Ground-state bootstrap of two planar rotors with gear-like coupling

The angles φⱼ have period 2π, and nⱼ = −i ∂/∂φⱼ has no cut-off. H = 2n₁² + n₂² + V, with
  V = cos 2φ₁ + cos 2φ₂ − 6 cos(2φ₁ + φ₂).
Bound the ground energy E₀ on both sides.

Bounds are rounded outwards (lower ones down, upper ones up). Gaps and growth factors come from the printed numbers.

The ground state is invariant under φ₁ → φ₁ + π and (φ₁, φ₂) → (−φ₁, −φ₂). For an angle θ, write i[H, θ] = 2κm with [θ, m] = i, and V′ = i[m, V]. The stationarity of m sin tθ is the recursion 2κt⟨m cos tθ m⟩ = ⟨V′ sin tθ⟩ − ½κt³⟨cos tθ⟩. For instance, at t = 1:
  θ = 2φ₁ + φ₂: κ = 9, m = (4n₁ + n₂)/9, V′ = (−8 sin 2φ₁ − 2 sin 2φ₂ + 54 sin(2φ₁ + φ₂))/9
    ⟨m cos θ m⟩ = (54 − 8⟨cos φ₂⟩ − 81⟨cos(2φ₁ + φ₂)⟩ − 2⟨cos(2φ₁ − φ₂)⟩ + 8⟨cos(4φ₁ + φ₂)⟩ + 2⟨cos(2φ₁ + 3φ₂)⟩ − 54⟨cos(4φ₁ + 2φ₂)⟩)/324
  θ = 2φ₁: κ = 8, m = 0.5n₁, V′ = −sin 2φ₁ + 6 sin(2φ₁ + φ₂)
    ⟨m cos θ m⟩ = (−1 + 6⟨cos φ₂⟩ − 8⟨cos 2φ₁⟩ + ⟨cos 4φ₁⟩ − 6⟨cos(4φ₁ + φ₂)⟩)/32
  θ = 2φ₂: κ = 4, m = 0.5n₂, V′ = −sin 2φ₂ + 3 sin(2φ₁ + φ₂)
    ⟨m cos θ m⟩ = (−1 − 4⟨cos 2φ₂⟩ + 3⟨cos(2φ₁ − φ₂)⟩ + ⟨cos 4φ₂⟩ − 3⟨cos(2φ₁ + 3φ₂)⟩)/16

For a real periodic F, H is the local energy ε = (H exp F)/exp F plus a positive form in the operators ∂ⱼ − ∂ⱼF. Take
  F = −0.06 cos 2φ₁ − 0.17 cos 2φ₂ + 0.44 cos(2φ₁ + φ₂)
  ∂₁F = 0.12 sin 2φ₁ − 0.88 sin(2φ₁ + φ₂)
  ∂₂F = 0.34 sin 2φ₂ − 0.44 sin(2φ₁ + φ₂)
  ε = −0.9434 + 0.2112 cos φ₂ + 0.52 cos 2φ₁ + 0.32 cos 2φ₂ − 2.04 cos(2φ₁ + φ₂) + 0.1496 cos(2φ₁ − φ₂) + 0.0144 cos 4φ₁ + 0.0578 cos 4φ₂ − 0.2112 cos(4φ₁ + φ₂) − 0.1496 cos(2φ₁ + 3φ₂) + 0.8712 cos(4φ₁ + 2φ₂)
A sum of squares proves ε ≥ −3, so E₀ ≥ −3. With more harmonics,
  F = −0.14 cos φ₂ − 0.1 cos 2φ₁ − 0.18 cos 2φ₂ + 0.54 cos(2φ₁ + φ₂) + 0.01 cos(4φ₁ + φ₂) − 0.02 cos(4φ₁ + 2φ₂)
  ε = −1.43565 + 0.2484 cos φ₂ + 0.1838 cos 2φ₁ + 0.2898 cos 2φ₂ − 0.9296 cos(2φ₁ + φ₂) + 0.1944 cos(2φ₁ − φ₂) + 0.0504 cos 3φ₂ + 0.027 cos 4φ₁ − 0.1076 cos(2φ₁ + 2φ₂) + 0.0648 cos 4φ₂ − 0.1076 cos(4φ₁ + φ₂) + 0.0036 cos(4φ₁ − φ₂) − 0.1944 cos(2φ₁ + 3φ₂) + 0.5908 cos(4φ₁ + 2φ₂) − 0.016 cos(6φ₁ + φ₂) + 0.002 cos(4φ₁ + 3φ₂) + 0.1238 cos(6φ₁ + 2φ₂) + 0.0144 cos(4φ₁ + 4φ₂) − 0.1944 cos(6φ₁ + 3φ₂) + 0.00165 cos(8φ₁ + 2φ₂) − 0.0068 cos(8φ₁ + 3φ₂) + 0.0072 cos(8φ₁ + 4φ₂)
Now ε ≥ −2.6, so E₀ ≥ −2.6.

At level L, an operator O combines products of up to L of V's exponentials, and of up to L − 1 with one nⱼ. Every state has ⟨O†O⟩ ≥ 0, and the ground state is stationary and has ⟨O†[H, O]⟩ ≥ 0 too. The least and greatest ⟨H⟩ that they allow bound E₀, by exactly checked semidefinite duals. The gap is from the lower bound to the best trial energy, relative to the energy gained from V, −E₀ ≈ 1.95.

L | operators | lower, from ⟨O†O⟩ alone | lower | upper | gap | seconds
1 | 9 | −3.11 | −2.68 | none | 0.37 | 0.09
2 | 39 | −2.022 | −1.9584 | 0.38 | 0.0020 | 0.6
3 | 103 | −1.9596 | −1.95452536 | −1.05 | 2.9×10⁻⁷ | 15

Trial states give E₀ ≤ −1.27 (a product state) and E₀ ≤ −1.95452480 (all |nⱼ| ≤ 15). The bootstrap's upper bound can't pass about −1.68, the ground energy with n shifted by (0.5, 0.5), whose commutators are the same. With constraints left out at level 2:

restriction | lower | distance from the best trial energy grows by
no exponential multiplies an nⱼ | −2.027 | ×19
only multiples of one term's angle | −2.000 | ×12
no product of two exponentials | −2.09 | ×35
no new operator uses 2φ₁ | −2.021 | ×17
no new operator uses 2φ₂ | −1.985 | ×7.9

The constraints bound other means too. The last two columns are uncertified.

mean of | certified at level 2, with ⟨H⟩ ≤ the trial energy | an optimum of ⟨O†O⟩ ≥ 0 at level 1 | product state
cos(2φ₁ + φ₂) | [0.507, 0.530] | 0.60 | 0.42
cos 2φ₁ | [−0.246, −0.198] | −0.56 | −0.21
cos 2φ₂ | [−0.217, −0.181] | −0.46 | −0.45
n₁² | [0.615, 0.680] | 0.59 | 0.58
n₁n₂ | [0.272, 0.300] | 0.21 | 0 within 10⁻⁴
n₂² | [0.262, 0.305] | 0.35 | 0.72

Second-order perturbation theory gives −2.188, which is provably too low. The harmonic approximation min V + ½Σω, with min V ≈ −7.200 and ω ≈ 2.64, 10.63, gives −0.565, which is provably too high.